Size consistency of a 2-RDM bound: one O–H σ bond and one lone pair of the molecule CC(O)CO with its C4–O5 bond stretched to 2.35 Å, far from 4 electrons in 4 orbitals of triplet isoxazole with its C5–H8 bond stretched to 1.65 Å

A. The molecule C₃H₈O₂ (SMILES CC(O)CO, with its heavy atoms numbered from the left), with its C4–O5 bond stretched from 1.41 to 2.35 Å. Bond lengths in Å: O5–H13 0.96. We keep 4 electrons in 3 atom-centred combinations of RHF/6-31G* orbitals, and freeze the other 38. They are 1 = sp(O5→H13), 2 = s(H13), 3 = p(O5).

B. Triplet isoxazole (C₃H₃NO, SMILES c1cnoc1, with its heavy atoms numbered from the left), with its C5–H8 bond stretched from 1.09 to 1.65 Å. Bond lengths in Å: C1–C2 1.36. We keep 4 electrons in 4 localized ROHF/6-31G orbitals of the triplet, and freeze the other 32. Filled in the mean field: 4 = π(C1–C2). Half filled: 5 = p(C1) − p(N), 6 = sp(C5). Empty: 7 = π*(C1–C2).

H = Σ h_pq E_pq + ½ Σ (pq|rs)(E_pq E_rs − δ_qr E_ps), where E_pq = a_p†a_q + b_p†b_q, and a and b annihilate up and down electrons. Our bounds are for this finite model, defined by these rounded integrals, with h_pq = h_qp, (pq|rs) = (qp|rs) = (rs|pq) and all others zero. All energies are in millihartree.
h11 = −2905, h22 = −1761, h33 = −2411, h44 = −1449, h55 = −1250, h66 = −1157, h77 = −1068, h12 = −463, h13 = 1, h23 = 1, h45 = 49, h46 = 17, h47 = 13, h56 = 78, h57 = −33, h67 = 41
(11|11) = 1056, (11|22) = 546, (11|33) = 769, (22|22) = 780, (22|33) = 424, (33|33) = 756, (44|44) = 423, (44|55) = 313, (44|66) = 255, (44|77) = 438, (55|55) = 548, (55|66) = 238, (55|77) = 323, (66|66) = 556, (66|77) = 258, (77|77) = 475
(12|12) = 19, (13|13) = 75, (23|23) = 7, (45|45) = 51, (46|46) = 15, (47|47) = 115, (56|56) = 4, (57|57) = 52, (67|67) = 13
(22|12) = 43, (22|23) = −1, (33|12) = −13, (44|45) = 25, (44|46) = 21, (44|47) = −17, (44|56) = −8, (44|57) = 26, (44|67) = −25, (55|45) = −89, (55|46) = 11, (55|47) = 1, (55|56) = −16, (55|57) = −89, (55|67) = −9, (66|45) = 15, (66|46) = −50, (66|47) = 22, (66|56) = −5, (66|57) = 12, (66|67) = 44, (77|45) = 27, (77|46) = 24, (77|47) = −18, (77|56) = −8, (77|57) = 30, (77|67) = −28
(13|23) = 5, (45|46) = −4, (45|47) = 30, (45|56) = 4, (45|57) = 48, (45|67) = 2, (46|47) = −21, (46|56) = 1, (46|57) = −3, (46|67) = −12, (47|57) = 29, (47|67) = 20, (56|57) = 3, (57|67) = 1

A and B are so far apart that they don't interact, but we treat them as one system, with one electron removed, so N = 7. Does the error of a lower bound add over the two, and how cheaply can we bound the energy E of the lowest doublet to within 0.5, using no density matrix that covers a whole molecule? The variational 2-RDM (two-electron reduced density matrix) lower bound, or bootstrap, is a semidefinite program. Its unknowns are the one- and two-body moments (expectation values), and it minimizes ⟨H⟩ under conditions that the true state meets. The moments that it finds, the minimizer, need not be those of any state. They can be taken real, and averaged over spin rotations, the changes of orbitals' signs that leave H unchanged and a common phase of A's orbitals. For an open shell, averaging over rotations makes the program smaller but the bound weaker. We start with the sum rules ⟨N⟩ = 7, ⟨E_pq N⟩ = 7⟨E_pq⟩ and ⟨S²⟩ = ¾, and with ⟨O†O⟩ ≥ 0 for every O that removes two electrons (the P condition), adds two (Q) or moves one (G). At each step we try further conditions, going on to larger ones, up to a limit, if none gains much. We shortlist them by their results, and from that list keep the cheapest that meets the target, or else the cheapest that gains at least nine tenths as much as the best.

For orbital 1, say, α1 = a1†a1, β1 = b1†b1, α1′ = 1 − α1, n1 = E11, m1 = 2 − n1, q1 = n1 − 1, S1 is its spin, and z1 and s1 project on zero and single occupation. A configuration lists the number of electrons in each orbital. The upper bound comes from a trial state, here the lowest doublet eigenvector, at −9990.15. Its main configurations, with their weights rounded down, are 1122010 24.1%, 1122100 19.1%, 2022010 17.4%, 2022100 13.8%, 1121110 8.4%, 2021110 6.1%. Numbers are computed in floating point unless they are called proved. Proved bounds are rounded outwards. Unproved energies and gains can be off by 1 in their last digit, as we round them so that they add up. Working uses the printed numbers, an expectation value given without working uses the unrounded moments, and a 0 may be a small number rounded.

The best way to share the electrons is A with 4 electrons and spin 0, at −6707.69, and B with 3 electrons and spin ½, at −3282.46. On each alone, P, Q and G leave gaps of 0.00 and 3.56, which add up to 3.56. H has no terms that link A and B, so equally good minimizers can differ in the moments that do, and a difference or violation there may cost no energy.

Step 1. P, Q and G give −10037.64, which leaves a gap of 47.49. We show a few of the moments, rounded, in units of 10⁻³. We mostly pick ones that differ a lot from the trial state's, or that a test below depends on.
moment | meaning | trial state | minimizer
m3 | holes in p(O5) of A | 0 | 447
q2 | excess electrons in s(H13) of A | −302 | −344
s5 | orbital 5 singly occupied | 535 | 696
z4 | π(C1–C2) of B empty | 14 | 32
q1m3 | excess electrons in sp(O5→H13) of A times holes in p(O5) of A | 0 | 233
S5·S6 | spin correlation of orbital 5 and sp(C5) of B | 34 | −189
E74 | an electron from π(C1–C2) of B to π*(C1–C2) of B | 3 | 7
Against the trial state, the minimizer changes the terms of H that move no electrons by −92.5. Among the others, it saves most on moving an electron from π(C1–C2) of B to π*(C1–C2) of B (−16.1), then a pair from π(C1–C2) of B to π*(C1–C2) of B (−11.0), then an electron from orbital 5 to π*(C1–C2) of B (−5.8).

From the trial state to the minimizer, A's mean number of electrons goes 4.0000 → 3.5869, its variance 0.0000 → 0.0631 and its squared spin 0.0000 → 0.3457. A's energy changes by +147.92, and B's by −195.41.

At each step we separately build a bound on each molecule's own energy, and may reserve a numbered test for one of them, even if other kinds of test promise more. To find the other numbered tests, we scan thousands of simple inequalities at the minimizer, and pick a few that it breaks, favouring short ones with a large estimated gain.

(1) X = m3 − q1 − q2, or 4 less the electrons in molecule A, takes integer values, so X² ≥ X.
⟨X⟩ = ⟨m3 − q1 − q2⟩ = 447 − 378 − (−344) = 413
⟨X²⟩ = ⟨2 + m3 − s1 − s2 + 2 z3 + 2 q1q2 − 2 q1m3 − 2 q2m3⟩ = 2000 + 447 − 515 − 543 + 2(1) + 2(−440) − 2(233) − 2(−95) = 235
⟨½X(X − 1)⟩ = ½(235) − ½(413) = −89, which is impossible. The trial state gives 0.

(2) The spin of π(C1–C2) of B can't pair fully with orbital 5 and sp(C5) of B at once. They have spin j ≤ 1, and its product with a spin ½ is at least −(j + 1)/2. So S4·(S5 + S6) ≥ −s4.
⟨s4 + S4·S5 + S4·S6⟩ = 119 + (−90) + (−75) = −46, which is impossible. The trial state gives 10.7. Mixing in 46/56.7 ≈ 81% of the trial state would repair it, so alone it can close at most that much of the gap.

(3) Let F be the part of H on molecule B.
Diagonalizing it for each number of electrons and spin that can occur there, and rounding down to eighths, shows that F is at least: (0, 0) 0, (1, ½) −1461.625, (2, 0) −2558, (2, 1) −2505.625, (3, ½) −3282.5, (3, 3/2) −3124.25, (4, 0) −3653, (4, 1) −3611.25, (4, 2) −3349, (5, ½) −3573, (5, 3/2) −3374.625, (6, 0) −3167.75, (6, 1) −3021.125, (7, ½) −2318.125, (8, 0) −1046.
With X = n4 + n5 + n6 + n7 − 3, it follows that F ≥ L = −3283 − 370 X. This is a subsystem constraint.
As plain numbers, the minimizer has ⟨F⟩ = −3477.87 and ⟨X⟩ = 0.4131, so ⟨F − L⟩ = −3477.87 + 3283 + 370(0.4131) ≈ −42.02, which is impossible. The trial state gives 0.54.

Erdahl's T1 condition is ⟨O†O + OO†⟩ ≥ 0 for any sum O of products of three annihilators. The three-body terms cancel. T2 is like T1, but for products of a creator followed by two annihilators. Braces limit O to some orbitals. Three sets in braces give the orbitals for each of O's three factors. Doublet or quartet limits O to that spin. We can ask that a few orbitals have a positive reduced density matrix, with only the electron numbers and spins that the other orbitals can complete. Its higher moments are new unknowns, shared with any other condition on those orbitals. The Brillouin conditions are ⟨[H, E_pq]⟩ = 0, which holds in any eigenstate.
A condition's cost is its number of Lagrange multipliers: one for an equation or inequality, and r(r + 1)/2 for each spin block with r rows, which makes 3724 for P, Q and G. Its least eigenvalue is that of its matrix at the current minimizer, in the moments' units, with a row for each distinct product of operators. Its gain is the rise in the bound when we add it and solve again. A density matrix has a row for each allowed state. Higher moments are chosen to make the least eigenvalue as large as possible, even where kept conditions share them.
We usually include T1 or T2 on one whole molecule, drawn at random. To search for good orbitals for another condition, we estimate the gains of many choices, solve with up to three of the most promising, and list the best. Other candidates may just take the orbitals of a numbered test. In all we solve with 13 conditions, and list 11.
condition | cost | least eigenvalue | gain
(3) alone | 1 | – | 38.91
(2) alone | 1 | – | 1.34
(1) alone | 1 | – | 36.43
T1 on {3}{1,3}{2,3} | 11 | −35 | 27.90
Brillouin conditions | 21 | – | 0.00
(1) for every choice of orbitals | 35 | – | 36.51
quartet T1 on {1,2,3,4,6} | 55 | −16 | 11.92
(2) for every choice of orbitals | 105 | – | 1.36
quartet T2 on {4,6,7}†{4,6,7}{5,6,7} | 171 | −26 | 4.82
density matrices of {3,4,6}, {4,5,6} and {4,5,7} | 315 | −3.5 | 17.64
T2 on {1,2,3} | 423 | −3.3 | 0.56
Nothing comes from the Brillouin conditions, since P, Q and G are the same in any orbitals, so that no rotation of the minimizer can lower its energy. We keep (3) alone, and the gap falls to 8.58.

Step 2. The unit is now 10⁻⁴.
moment | meaning | trial state | minimizer
m3 | holes in p(O5) of A | 5 | 2793
s1 | sp(O5→H13) of A singly occupied | 5326 | 5228
q1m3 | excess electrons in sp(O5→H13) of A times holes in p(O5) of A | 5 | 1394
S5·S6 | spin correlation of orbital 5 and sp(C5) of B | 339 | −677
E74² | a pair from π(C1–C2) of B to π*(C1–C2) of B | −1754 | −2979

A's mean number of electrons goes 4.0000 → 3.7351, its variance 0.0000 → 0.0764 and its squared spin 0.0000 → 0.2120. A's energy changes by +89.97, and B's by −98.55.

(4) X = α1 + α2 − β3′ takes integer values, so X(X − 1) ≥ 0.
⟨½X(X − 1)⟩ = ⟨β3′ + α1α2 − α1β3′ − α2β3′⟩ = 1397 + 87 − 1077 − 522 = −115, which is impossible. The trial state gives 0.

(5) The spin of s(H13) of A can couple to sp(O5→H13) of A only while that holds one electron, and S1·S2 is −¾ in a singlet and ¼ in a triplet. So S1·S2 ≥ −¾ s1.
⟨¾ s1 + S1·S2⟩ = ¾(5228) + (−3937) = −16, which is impossible. The trial state gives 0.

A triangle inequality says that the probabilities of an occupation pattern on three spin orbitals and of its opposite have a nonnegative sum.
We solve with 14 conditions, and list 11.
condition | cost | least eigenvalue | gain
(4) alone | 1 | – | 3.40
density matrix of {1,2} | 15 | −8.1 | 0.63
T1 on {3}{1,2}{1,2,3} | 22 | −201 | 8.03
(1) for every choice of orbitals | 35 | – | 8.03
T1 on {1,2,3} | 37 | −204 | 8.04
(5) for every choice of orbitals | 42 | – | 0.17
quartet T2 on {1,3}†{1,3,5}{2,3,5} | 78 | −14 | 0.26
(4) for every choice of orbitals | 105 | – | 3.40
density matrices of {1,2,4}, {1,2,5} and {1,2,6} | 315 | −2.3 | 0.63
all triangle inequalities | 728 | −126 | 8.03
T2 on {4,5,6,7} | 2380 | −163 | 0.00
We keep T1 on {3}{1,2}{1,2,3}, and the gap falls to 0.55.

Step 3.
moment | meaning | trial state | minimizer
m4 | holes in π(C1–C2) of B | 1997 | 2409
n7 | electrons in π*(C1–C2) of B | 324 | 558
m4n7 | holes in π(C1–C2) of B times electrons in π*(C1–C2) of B | 505 | 989
E74 | an electron from π(C1–C2) of B to π*(C1–C2) of B | 33 | 52
E74² | a pair from π(C1–C2) of B to π*(C1–C2) of B | −1754 | −2217

A's mean number of electrons goes 4.0000 → 3.9999, its variance 0.0000 → 0.0001 and its squared spin 0.0000 → 0.0001. A's energy changes by +0.037, and B's by −0.583.

T2′ extends T2 by letting each of its two squares add its own single annihilators, on any of the same orbitals, to O. Three-positivity is ⟨O†O⟩ ≥ 0 for every O with terms of degree one and three, with the three-body moments as new unknowns.
We solve with 29 conditions, and list 12. From a long list like this one we also drop some at random, but never the best of all.
condition | cost | least eigenvalue | gain
T1 on {4,5,6}{4,5,7}{4,5,7} | 163 | −117 | 0.00
T1 on {4,5,6,7} | 220 | −123 | 0.00
T2 on {1,2,3} | 423 | −0.20 | 0.01
T2 on {4,5,6,7}†{4,5,6}{4,5,6} | 744 | −165 | 0.00
T1 on {1,4,5,6,7} | 875 | −123 | 0.00
three-positivity on {4,5,7} | 1094 | −57 | 0.00
T2 on {4,5,6,7} | 2380 | −181 | 0.00
T1 on {1,3,4,5,6,7} | 2695 | −123 | 0.00
three-positivity on {4,5,6,7} | 5732 | −117 | 0.54
all of T1 | 6958 | −123 | 0.01
T2′ on {3,4,5,6,7} | 10455 | −187 | 0.10
quartet T2 | 10878 | −63 | 0.00
We keep three-positivity on {4,5,6,7}, and the gap falls to 0.01.

In place of our additions, the density matrices of {1,2,3} and {4,5,6,7} would treat each molecule exactly, cost 1048 and leave 0.00. Since H conserves A's number of electrons, we could also fix it with further sum rules, and take the least of the bounds for all possible numbers. For those nearest the trial state's, P, Q and G alone then give −9960.19 for 3, −9994.17 for 4 and −8643.39 for 5.

Our three additions cost 5755, and meet the target. Leaving out each addition in turn would lose 0.00, 8.57 and 0.54. So (3), the costliest that the target can spare, could now be dropped, which would save 1 and leave a gap of 0.01. For comparison, P, Q and G would leave 4.65 with all of T1 at a cost of 6958, or 32.04 with all of T2′ at a cost of 74781.

For the member of the multiplet with Sz = S, which S₊ annihilates, instead of the average over rotations, P, Q and G alone would cost 10675 and leave an energy gap of 32.07.

For the conditions that we kept, the Lagrange multipliers write H as a constant plus terms with nonnegative expectation values (a sum-of-squares certificate, too long to print). Rounding them and the trial state, checking in exact arithmetic and rounding the result outwards proves −9990.17 ≤ E ≤ −9990.15.
Evaluating the certificate in the trial state shows where the remaining gap is, rounded so as to add up: 0.01 in P. The other conditions have under 0.01 each.